Staging in an intercalation compound, with V₂, V₃, V₄, W and μ

Each gallery of an infinite layered host is empty or full, n = 0 or 1, and full galleries must be at least 2 apart. The energy is the sum over i of w = V₂nᵢ₋₂nᵢ + V₃nᵢ₋₃nᵢ + V₄nᵢ₋₄nᵢ + Wnᵢ₋₄nᵢ₋₂nᵢ − μnᵢ. Bound the least energy per gallery, E₀, over all sequences, for (V₂, V₃, V₄, W, μ) = (1, 6, 1, 4, 6), (1, 2, 1, 2, 4) and (1, 6, −3, 3, 5).

A sequence is a walk v → v′ on 8 states, the last four symbols, and w(x) is the cost of appending x, with × if that is forbidden. For any function u, u(v′) − u(v) telescopes, so E₀ ≥ min [w + u(v′) − u(v)] over all steps. Any cycle's mean cost is an upper bound, and the best u reaches the minimum mean cycle.

For (1, 6, 1, 4, 6), no step is cheaper than appending 1 to 0000, so E₀ ≥ −6. Howard's policy iteration chooses one step p from each state, at first the cheapest. It keeps the best cycle, reroutes the states that miss it, and solves u(v) = w − (cycle mean) + u(v′) along p. The next round takes the steps of least w + u(v′). The table gives each round's p, after rerouting, and its u.

v | w(0) | w(1) | p₁ | u₁
0000 | 0 | −6 | 1 | −13/3
0001 | 0 | × | 0 | 0
0010 | 0 | −5 | 1 | −5/3
0100 | 0 | 0 | 0 | −5/3
0101 | 0 | × | 0 | 5/3
1000 | 0 | −5 | 1 | −10/3
1001 | 0 | × | 0 | 0
1010 | 0 | 0 | 0 | 0

Round 1: repeating (010001) gives E₀ ≤ −5/3. Take u = u₁. Then no excess Δ = w + u(v′) − u(v) + 5/3 is negative:

v | u | Δ(0) | Δ(1)
0000 | −13/3 | 5/3 | 0
0001 | 0 | 0 | ×
0010 | −5/3 | 5/3 | 0
0100 | −5/3 | 0 | 10/3
0101 | 5/3 | 0 | ×
1000 | −10/3 | 2/3 | 0
1001 | 0 | 0 | ×
1010 | 0 | 0 | 10/3

Δ vanishes along 0101 → 1010 → 0100 → 1000 → 0001 → 0010 → 0101, which repeats (000101), with spacings 4 and 2, so E₀ = (V₂ + V₄ − 2μ)/6 = −5/3. No other cycle ties. A cheapest fault, …(000101) 0000101 (000101)…, pays 2/3 on 1000 → 0000. Now vary μ alone. As E₀ is concave, certificates at the crossings and limits (not shown) prove the whole table.

a ground state | E₀ | range
(0) | 0 | μ ≤ 0
(00001) | −μ/5 | 0 ≤ μ ≤ 5/3
(0000101) | (1 − 2μ)/7 | 5/3 ≤ μ ≤ 4
(000101) | (1 − μ)/3 | 4 ≤ μ ≤ 16
(01) | (6 − μ)/2 | μ ≥ 16

For (1, 2, 1, 2, 4), no step is cheaper than appending 1 to 0000, so E₀ ≥ −4.

v | w(0) | w(1) | p₁ | u₁
0000 | 0 | −4 | 1 | −2
0001 | 0 | × | 0 | 1
0010 | 0 | −3 | 1 | 0
0100 | 0 | −2 | 1 | 0
0101 | 0 | × | 0 | 2
1000 | 0 | −3 | 1 | −1
1001 | 0 | × | 0 | 1
1010 | 0 | 0 | 0 | 1

Round 1: repeating (10010) gives E₀ ≤ −1. Take u = u₁. Then no excess Δ = w + u(v′) − u(v) + 1 is negative:

v | u | Δ(0) | Δ(1)
0000 | −2 | 1 | 0
0001 | 1 | 0 | ×
0010 | 0 | 1 | 0
0100 | 0 | 0 | 0
0101 | 2 | 0 | ×
1000 | −1 | 0 | 0
1001 | 1 | 0 | ×
1010 | 1 | 0 | 2

Δ vanishes along 0101 → 1010 → 0100 → 1001 → 0010 → 0101, which repeats (00101), with spacings 3 and 2, so E₀ = (V₂ + V₃ − 2μ)/5 = −1. Other cycles, such as (000101) and (0000101), have no excess either. In all, 10 steps on 8 states lie on such cycles. The largest eigenvalue of their adjacency matrix is the root 1.2032 of x⁷ − x² − x − 1, whose logarithm, 0.185, is the residual entropy per gallery. Now vary μ alone.

a ground state | E₀ | range
(0) | 0 | μ ≤ 0
(00001) | −μ/5 | 0 ≤ μ ≤ 5/3
(0000101) | (1 − 2μ)/7 | 5/3 ≤ μ ≤ 4
(00101) | (3 − 2μ)/5 | 4 ≤ μ ≤ 14
(01) | (4 − μ)/2 | μ ≥ 14

For (1, 6, −3, 3, 5), no step is cheaper than appending 1 to 1000, so E₀ ≥ −3 − 5 = −8.

v | w(0) | w(1) | p₁ | u₁
0000 | 0 | −5 | 1 | −3
0001 | 0 | × | 0 | 0
0010 | 0 | −4 | 1 | −2
0100 | 0 | 1 | 0 | −4
0101 | 0 | × | 0 | 0
1000 | 0 | −8 | 1 | −6
1001 | 0 | × | 0 | 0
1010 | 0 | −4 | 1 | −2

Round 1: repeating (01) gives E₀ ≤ −2. Take u = u₁. Then no excess Δ = w + u(v′) − u(v) + 2 is negative:

v | u | Δ(0) | Δ(1)
0000 | −3 | 2 | 0
0001 | 0 | 0 | ×
0010 | −2 | 0 | 0
0100 | −4 | 0 | 7
0101 | 0 | 0 | ×
1000 | −6 | 5 | 0
1001 | 0 | 0 | ×
1010 | −2 | 0 | 0

Δ vanishes along 0101 → 1010 → 0101, which repeats (01), which is stage 2, so E₀ = (V₂ + V₄ + W − μ)/2 = −2. Other cycles, such as (0001) and (000101), have no excess either. In all, 8 steps on 6 states lie on such cycles. The largest eigenvalue of their adjacency matrix is the root 1.2720 of x⁴ − x² − 1, whose logarithm, 0.241, is the residual entropy per gallery. Now vary μ alone.

a ground state | E₀ | range
(0) | 0 | μ ≤ −3
(0001) | (−3 − μ)/4 | −3 ≤ μ ≤ 5
(01) | (1 − μ)/2 | μ ≥ 5